Glauber dynamics of a lattice gas on the body-centred cubic lattice

Every site of the body-centred cubic lattice (each site has 8 neighbours) has a particle (●) or none (○). A configuration's weight has a factor 1/2 per bond with both ends occupied and 1/3 per particle. At rate 1 each site is redrawn given the rest. Bound the generator's least nonzero decay rate Δ, for all large periodic systems whose sides are multiples of 6 cells.

All bounds and ranges are rounded outwards (lower limits down, upper ones up). The percentage width comes from the printed bounds.

Dobrushin's bound. A one-site difference between two coupled copies heals at rate 1. It spreads to a neighbour no faster than its influence, the total variation by which it changes that neighbour's law. So Δ ≥ 1 − Σ influence. Throughout, outside neighbours are treated as independent, even if shared or adjacent, which only adds cases. A site's law, as one neighbour (the partner) changes, with one row for each value of its odds:
other neighbours | odds ●:○ without the partner | P(●) if the partner is ●, ○ | influence (decimals rounded up)
●●●●●●● | 1:384 | 1/769, 1/385 | 0.0013
●●●●●●○ | 1:192 | 1/385, 1/193 | 192/74305
●●●●●○○ | 1:96 | 1/193, 1/97 | 96/18721
●●●●○○○ | 1:48 | 1/97, 1/49 | 48/4753
●●●○○○○ | 1:24 | 1/49, 1/25 | 24/1225
●●○○○○○ | 1:12 | 1/25, 1/13 | 12/325
●○○○○○○ | 1:6 | 1/13, 1/7 | 6/91
○○○○○○○ | 1:3 | 1/7, 1/4 | 3/28
Here 1 − (8·3/28) gives Δ ≥ 1/7.

Pairs. Minus the generator is a sum H of projectors hₓ = 1 − (conditional average over site x), which commute unless adjacent, so H² ≥ H + Σ{h,h′} over bonds. Also {h,h′} ≥ −c(h + h′), with c the two sites' maximal correlation given the rest. The largest distinct values:
their odds without each other | joint weights | c²
1:3, 1:3 | [[1,6], [6,18]] | 18²/(7·24·7·24) = 9/784
So the largest c equals the largest influence, and this gains nothing on Dobrushin.

The coefficient of h may depend on the other sites, which h leaves alone. An exact check shows {h,h′} + ah + a′h′ ≥ 0 with these a, listed by the site's odds without its partner, for partner ●, ○:
1:384 → −0.114, 5.292; 1:192 → −0.706, 0.207; 1:96 → 0.033, 0.006; 1:48 → 0.122, 0.009; 1:24 → 0.148, 0.017; 1:12 → 0.181, 0.031; 1:6 → 0.221, 0.053; 1:3 → 0.26, 0.079
Over its bonds, a site's a add up, for example, to −8·0.114 = −0.912 amid ●●●●●●●●; 5.292 − 7·0.706 = 0.35 amid ●●●●●●●○; 2·0.207 + 6·0.033 = 0.612 amid ●●●●●●○○; 5·0.017 + 3·0.181 = 0.628 amid ●●●○○○○○; 6·0.031 + 2·0.221 = 0.628 amid ●●○○○○○○; 7·0.053 + 0.26 = 0.631 amid ●○○○○○○○; 8·0.079 = 0.632 amid ○○○○○○○○. The largest possible sum is 0.632, so Δ ≥ 0.368.

Clusters. A semidefinite program shares the products in H² among the bonds and the connected sets of k sites, so that each set's Σb{h,h′} + Σah is ≥ 0 for every boundary. Then Δ ≥ 1 − Σa, summed over the sets that contain a site.
k | shapes | boundary cases | Δ ≥ (each a constant) | Δ ≥ (each a depends on the neighbours) | unknowns in the latter | seconds
2 | 1 | 36 | 0.142 | 0.375 | 16 | 0.06
3 | 1 | 288 | 0.182 | 0.386 | 55 | 0.7
4 | 3 | 2758 | 0.219 | 0.392 | 129 | 48
Without the positive products of non-neighbours, k = 4 gives 0.383.

Upper bound. Δ ≤ ⟨H²⟩/⟨H⟩ for any test function. Take Σεₓuₓ, with u = 1, 0 on ●, ○ and ε alternating in sign. With dₓ = hₓuₓ, the ratio is 1 + 2Σ_bonds Re(ε*ε′)⟨dd′⟩/Σ_sites |ε|²⟨d²⟩. Each average lies between its extremes over all boundary conditions of a surrounding patch:
patch | ⟨d²⟩ | ⟨dd′⟩ | Δ ≤
16 sites (0.07 s) | 0.088 to 0.181 | 0.0056 to 0.0176 | 0.753
20 sites (2 s) | 0.088 to 0.174 | 0.0057 to 0.017 | 0.738
Per cell, the last is 1 + (−8·0.0057)/(0.174). So 0.392 ≤ Δ ≤ 0.738, a width of 47% of the upper bound.